Partition function of an Ising antiferromagnet on a wheel of 9 spokes

Spins σ = ±1 on sites a to j have H = −ΣJσσ′ over 18 bonds.
J = −1: ab, ac, ad, ae, af, ag, ah, ai, aj, bc, bj, cd, de, ef, fg, gh, hi, ij
Bound ln Z at kT = 2.

Bounds are rounded outwards (lower ones down, upper ones up), and the gaps between them come from the printed numbers.

As a trial state, keep only the tree aj, bc, cd, de, ef, fg, gh, hi, ij. Correlations multiply along it, with t = tanh(1/2) = 0.4621, so the other bonds' J⟨σσ⟩ are: ab via jihgfedc, t⁹; ac via jihgfed, −t⁸; ad via jihgfe, t⁷; ae via jihgf, −t⁶; af via jihg, t⁵; ag via jih, −t⁴; ah via ji, t³; ai via j, −t²; bj via cdefghi, −t⁸. Gibbs–Bogoliubov adds (−t² + t³ − t⁴ + t⁵ − t⁶ + t⁷ − 2t⁸ + t⁹)/T to 10 ln 2 + 9 ln cosh(1/2), so ln Z ≥ 7.938. Retuning the tree's correlations gives 7.955, with ij moving most, to −0.36.

If a random tree contains each bond with probability ρ, then H is the mean of tree models with couplings J/ρ, and convexity bounds ln Z from above. With the two trees
ab, ac, ae, af, ai, cd, fg, gh, ij
ad, ag, ah, aj, bc, bj, de, ef, hi
equally likely, ln Z ≤ 10 ln 2 + 9 ln cosh(1) ≤ 10.836. Over all 5,776 spanning trees, ρ is the effective resistance: 17/38 on ab, ac, ad, ae, af, ag, ah, ai, aj; 21/38 on bc, bj, cd, de, ef, fg, gh, hi, ij. That gives 10.857.

Any n sites can hold Σρ ≤ n − 1, and within that limit the best ρ evens out |J|/ρ. The densest part is the whole graph, with Σ|J| = 18 for nine tree bonds. So ln Z ≤ 10 ln 2 + 9 ln cosh(1) ≤ 10.836, whatever the signs.

Splitting Z by the relative signs of some spins merges them into one, which feels the sum of their fields. Each line bounds one branch's ln Z with its own best ρ, after any constant ΣJσσ′/T among the merged spins.
a = b: field −2c − d − e − f − g − h − i − 2j; −1/2 + 9 ln 2 + 8 ln cosh(17/16) ≤ 9.596
a = −b: field −d − e − f − g − h − i; 1/2 + 9 ln 2 + 6 ln cosh(11/12) + 2 ln cosh(1/2) ≤ 9.210
a = b = f: field −2c − d − 2e − 2g − h − i − 2j; −1 + 8 ln 2 + 3 ln cosh(7/6) + 4 ln cosh(9/8) ≤ 8.3717
a = b = −f: field −2c − d − h − i − 2j; 8 ln 2 + 5 ln cosh(1) + 2 ln cosh(1/2) ≤ 7.9544
a = −b = f: field −d − 2e − 2g − h − i; 8 ln 2 + 5 ln cosh(1) + 2 ln cosh(1/2) ≤ 7.9544
a = −b = −f: field −d − h − i; 1 + 8 ln 2 + 2 ln cosh(3/4) + 5 ln cosh(1/2) ≤ 7.6623
a = b = f = h: field −2c − d − 2e − 3g − 2i − 2j; −3/2 + 7 ln 2 + ln cosh(3/2) + 2 ln cosh(5/4) + 3 ln cosh(7/6) ≤ 7.178
a = b = f = −h: field −2c − d − 2e − g − 2j; −1/2 + 7 ln 2 + 3 ln cosh(7/6) + ln cosh(1) + 2 ln cosh(1/2) ≤ 6.725
a = b = −f = h: field −2c − d − g − 2i − 2j; −1/2 + 7 ln 2 + 2 ln cosh(5/4) + 2 ln cosh(1) + 2 ln cosh(1/2) ≤ 6.732
a = b = −f = −h: field −2c − d + g − 2j; 1/2 + 7 ln 2 + 3 ln cosh(1) + 3 ln cosh(1/2) ≤ 7.014
a = −b = f = h: field −d − 2e − 3g − 2i; −1/2 + 7 ln 2 + ln cosh(3/2) + 3 ln cosh(1) + 2 ln cosh(1/2) ≤ 6.750
a = −b = f = −h: field −d − 2e − g; 1/2 + 7 ln 2 + 2 ln cosh(1) + 3 ln cosh(1/2) ≤ 6.580
a = −b = −f = h: field −d − g − 2i; 1/2 + 7 ln 2 + ln cosh(1) + 5 ln cosh(1/2) ≤ 6.387
a = −b = −f = −h: field −d + g; 3/2 + 7 ln 2 + 5 ln cosh(1/2) ≤ 6.953
The table sums Z over these branches and those of further splits, giving each its own retuned tree for the lower bound. The spins are picked greedily for the upper bound, in an untimed search. Gaps are relative to ln Z − 10 ln 2, which by enumeration is 1.500.
spins merged | ln Z ≥ | ln Z ≤ | gap | time
ab | 8.149 | 10.115 | 131% | 0.07 s
abf | 8.320 | 9.405 | 72% | 0.1 s
abfh | 8.391 | 8.897 | 34% | 0.1 s
abfhd | 8.424 | 8.545 | 8.1% | 0.09 s
abfhdi | 8.430 | 8.431 | 0.067% | 0.06 s

Of nine rings of 3 bonds, all are frustrated; of nine rings of 4 bonds, none is frustrated. Enumeration gives the levels −8 (×18), −6 (×78), −4 (×162), −2 (×216), … and ln Z = 8.431. Bethe's choice ρ = 1 gives 9.094, which the bounds already show to be too high. At other temperatures, without branching, ln Z is bounded as follows.
T | tree ≥ | exact | reweighted ≤
8 | 7.00 | 7.06 | 7.21
4 | 7.19 | 7.38 | 8.02
1 | 10.54 | 11.47 | 18.86
1/2 | 17.64 | 18.97 | 36.70